Exactly solvable pieces for the spin-1 Heisenberg model on an eight-coordinated cubic net

Spins 1 sit on an infinite eight-coordinated cubic net. Its 3D cell has six sites (A1 to A6), and A2(1,1,1) is A2 shifted by (1,1,1) cells. Each cell's 24 bonds are equivalent, with J = 1: A1–A2, A1–A2(1,1,1), A1–A4, A1–A4(0,−1,0), A1–A5, A1–A5(−1,0,0), A1–A6, A1–A6(0,0,1), A2–A3, A2–A3(0,−1,0), A2–A4(0,−1,−2), A2–A4(−1,−1,−2), A2–A5(−1,1,0), A2–A5(−1,1,−1), A3–A4(1,1,0), A3–A4(1,1,−1), A3–A5(0,1,−1), A3–A5(1,2,0), A3–A6, A3–A6(−1,0,0), A4–A6(−2,0,0), A4–A6(−1,1,1), A5–A6(−1,−1,−1), A5–A6(−1,−2,−1).
H = Σ J Sᵢ·Sⱼ counts each bond once, with ħ = 1. Bound the ground-state energy per site, e.

Decimal bounds are rounded outwards (lower ones down, upper ones up). Gaps and percentages come from the printed numbers.

Let c be the mean of ⟨S·S⟩ over the bonds. There are 4 bonds per site, so e = 4c. An operator inequality on a small piece, averaged over its symmetry copies, constrains c in any state. Minimizing e under such constraints gives a lower bound. A piece's sites are numbered as listed, and a sum of spins shares its letter with its quantum number.

Single bonds allow −2 ≤ c ≤ 1, so e ≥ −8, with the optimum c = −2.

Stars.
(a) On the eight-arm star {A1, A2, A4, A5, A6, A4(0,−1,0), A5(−1,0,0), A6(0,0,1), A2(1,1,1)}, K = S₂+…+S₉ and T = S₁+K give S₁·K = (1/2)T(T+1) − (1/2)K(K+1) − 1, with minimum −9 at (K, T) = (8, 7) (next −8 at (7, 6), then −7 at (6, 5)). Its eight bonds give 8c ≥ −9, which the last optimum's −16 violates.
By (a), e = (1/2)(8c) ≥ −9/2, now at c = −9/8.

Complete multipartite pieces.
(b) On the square {A1, A3, A2, A6} (opposite corners first), K = S₁+S₂, L = S₃+S₄ and T = K+L give K·L = (1/2)T(T+1) − (1/2)L(L+1) − (1/2)K(K+1), with minimum −6 at (K, L, T) = (2, 2, 0) (next −5 at (2, 2, 1)). Its four bonds give 4c ≥ −6, which the last optimum's −9/2 satisfies.
They gain nothing, as c = −9/8 still satisfies the one inequality kept for these pieces.

Trial states give upper bounds.
Point the spins in a plane, with A1 at 0°, A2 at 110°, A3 at 285°, A4 at 255°, A5 at 255°, A6 at 180°, and turn them by 70°, 70° and 290° per cell along the three axes. Then c = (1/6)cos 105° + (1/6)cos 110° + (1/3)cos 145° + (1/6)cos 175° + (1/6)cos 180°, so e ≤ −2.8235.
Put A4 and A5 down and A1, A2, A3 and A6 up in every cell. Then 16 of 24 bonds are antiparallel, so c = −1/3 and e ≤ −4/3 < −1.3333.
On each antiparallel bond, with i up and j down, now apply exp(−2iθ SˣᵢSʸⱼ), and write s = sin θ, u = cos θ. These gates commute, and a partner of spin S shortens a site's mean spin by u^(2S). Summing 2S over a site's partners gives m = 8 (A1, A2, A3, A6) and 16 (A4, A5). With g = uᵐ⁻¹, a gated bond's ⟨S·S⟩ is multiplied by gᵢgⱼ + s(gᵢ + gⱼ), and any other's by u^(2S) for each partner that its ends don't share:
  c = (1/3)u¹⁶ − (2/3)u²² − (2/3)su⁷ − (2/3)su¹⁵
At s = 0.13, c ≈ −0.41976 and e ≤ −1.6790.

Each row keeps the pieces above it, except in the last column. Gaps run from the exact fractions above to the −2.8235 of the coplanar state, relative to its magnitude.
pieces added | inequalities kept for these pieces (the strongest for each left side) | e ≥ | gap | e ≥ from these and single bonds
single bonds | 2 | −8.0000 | 183% | −8.0000
stars | 1 | −4.5000 | 59% | −4.5000
complete multipartite pieces | 1 | −4.5000 | 59% | −6.0000
The last column also rests on:
  for complete multipartite pieces, e = (4c) ≥ −6

So −4.5000 ≤ e ≤ −2.8235.